Exact dimer ground states of a spin-(1, 1, ½, ½) chain with two dimers per cell

Each cell n ∈ ℤ has spins aₙ, bₙ, cₙ and dₙ of lengths 1, 1, ½ and ½ (ħ = 1), in that order. With Tₙ = aₙ + bₙ and Uₙ = cₙ + dₙ,

H = D + λV, D = Σₙ [0.5 Tₙ² + Uₙ²], V = Σₙ [dₙ·Tₙ₊₁ + aₙ₊₁·Tₙ + bₙ·Uₙ].

Singlets on these dimers have energy 0. Bracket the range −λ₋ ≤ λ ≤ λ₊ in which no state is lower.

Bounds are rounded outwards (lower ones down, upper ones up), but values after ≈ are rounded to the nearest. Percentages come from the printed bounds.

If C is a spin, or a sum of spins, outside a dimer of total spin T, and has length at most ℓ, then −r T²/2 ≤ C·T ≤ ℓ T²/2, with r = 1 for ℓ = ½ and ℓ + 1 otherwise, the triplet being the worst case. H ≥ 0 as long as each dimer's term in D pays for its terms in λV.

For λ > 0, the terms of V, grouped by dimer, obey (dₙ₋₁ + aₙ₊₁)·Tₙ ≥ −(5/2) Tₙ²/2 and bₙ·Uₙ ≥ −2 Uₙ²/2, so λ₊ ≥ 2/5. H is also the sum of the translates of

0.375 T₁² + 0.125 T₂² + U₁² + λ[d₁·T₂ + a₂·T₁ + b₁·U₁],

which on a₁…b₂ first turns negative at |λ| = 0.7140 for total spin 0, 0.5143 for 1, 0.8038 for 2 and 1.5970 for 3 (and no sooner for any other), so λ₊ ≥ 0.514.

Any state with ⟨λV⟩ < 0 wins once |λ| > ⟨D⟩/|⟨V⟩|. Trial states that gained little or nothing are left out. As a product state that repeats every cell, couple b₁ with a₂ to a singlet, so that ⟨b₁·a₂⟩ = −2; couple c₁ with d₁ to a singlet, so that ⟨c₁·d₁⟩ = −3/4. Per cell this has ⟨D⟩ = 2 and ⟨V⟩ = −2, so λ₊ ≤ 1. The best state of a finite run, with singlets elsewhere, gives λ₊ ≤ 0.9374 on a₁…b₂ (total spin 1) and 0.8423 on c₁…b₃ (1). Matrix-product states of bond dimension χ give λ₊ ≤ 1.0395/1.5409 ≤ 0.6747 (χ = 8), 0.8063/1.2789 ≤ 0.6305 (χ = 16) and 0.8093/1.2863 ≤ 0.6292 (χ = 32). The shares printed above for a₁…b₂ are rounded, so its optimized bound below is higher. Sharing each term among its copies in a cluster, equally or optimally, gives these lower bounds on λ₊:

best cluster tried of each length | equal shares | optimized | short of 0.6292 by | time
a₁…b₂ | 0.482 | 0.515 | 18% | 0.05 s
a₁…c₂ | 0.482 | 0.515 | 18% | 0.08 s
c₁…b₃ | 0.476 | 0.518 | 18% | 0.2 s
a₁…a₃ | 0.416 | 0.588 | 6.5% | 1 s
d₁…a₄ | 0.474 | 0.588 | 6.5% | 6 s

So 0.588 ≤ λ₊ ≤ 0.6292. The lower bound comes from the row a₁…a₃, and the upper from the state with χ = 32, by separate certificates that are not printed.

For λ < 0, the terms of −V, grouped by dimer, obey −(dₙ₋₁ + aₙ₊₁)·Tₙ ≥ −(3/2) Tₙ²/2 and −bₙ·Uₙ ≥ −Uₙ²/2, so λ₋ ≥ 2/3. H is also the sum of the translates of

(5/12) T₁² + (1/12) T₂² + U₁² + λ[d₁·T₂ + a₂·T₁ + b₁·U₁],

which on a₁…b₂ first turns negative at |λ| = 0.84997 for total spin 1, 0.8619 for 2, 0.8774 for 3 and 1.1063 for 4 (and no sooner for any other), so λ₋ ≥ 0.849.

As a product state that repeats every cell, couple d₁ + b₂ (spin 3/2) with c₁ to total spin 1, pointing up, so that ⟨c₁·d₁⟩ = −5/12, ⟨c₁·b₂⟩ = −5/6, ⟨dᶻ₁⟩ = 5/12, ⟨bᶻ₂⟩ = 5/6 and ⟨cᶻ₁⟩ = −1/4; point a₁ up. Per cell this has ⟨D⟩ = 7/2 and ⟨V⟩ = 26/9, so λ₋ ≤ 63/52 ≈ 1.2115. Finite runs give λ₋ ≤ 1.1197 on c₁…b₃ (total spin 1). Matrix-product states give λ₋ ≤ 1.5518/1.5598 ≤ 0.9949 (χ = 8), 0.70112/0.75021 ≤ 0.9346 (χ = 16) and 0.70849/0.76201 ≤ 0.9298 (χ = 32). The shares printed above for a₁…b₂ are rounded, so its optimized bound below is higher. Clusters give these lower bounds on λ₋:

best cluster tried of each length | equal shares | optimized | short of 0.9298 by | time
a₁…b₂ | 0.671 | 0.851 | 8.5% | 0.04 s
a₁…c₂ | 0.671 | 0.851 | 8.5% | 0.08 s
c₁…b₃ | 0.644 | 0.853 | 8.3% | 0.2 s
a₁…a₃ | 0.688 | 0.865 | 7.0% | 1 s
d₁…a₄ | 0.752 | 0.865 | 7.0% | 8 s

So 0.865 ≤ λ₋ ≤ 0.9298. The lower bound comes from the row a₁…a₃, and the upper from the state with χ = 32, by separate certificates that are not printed.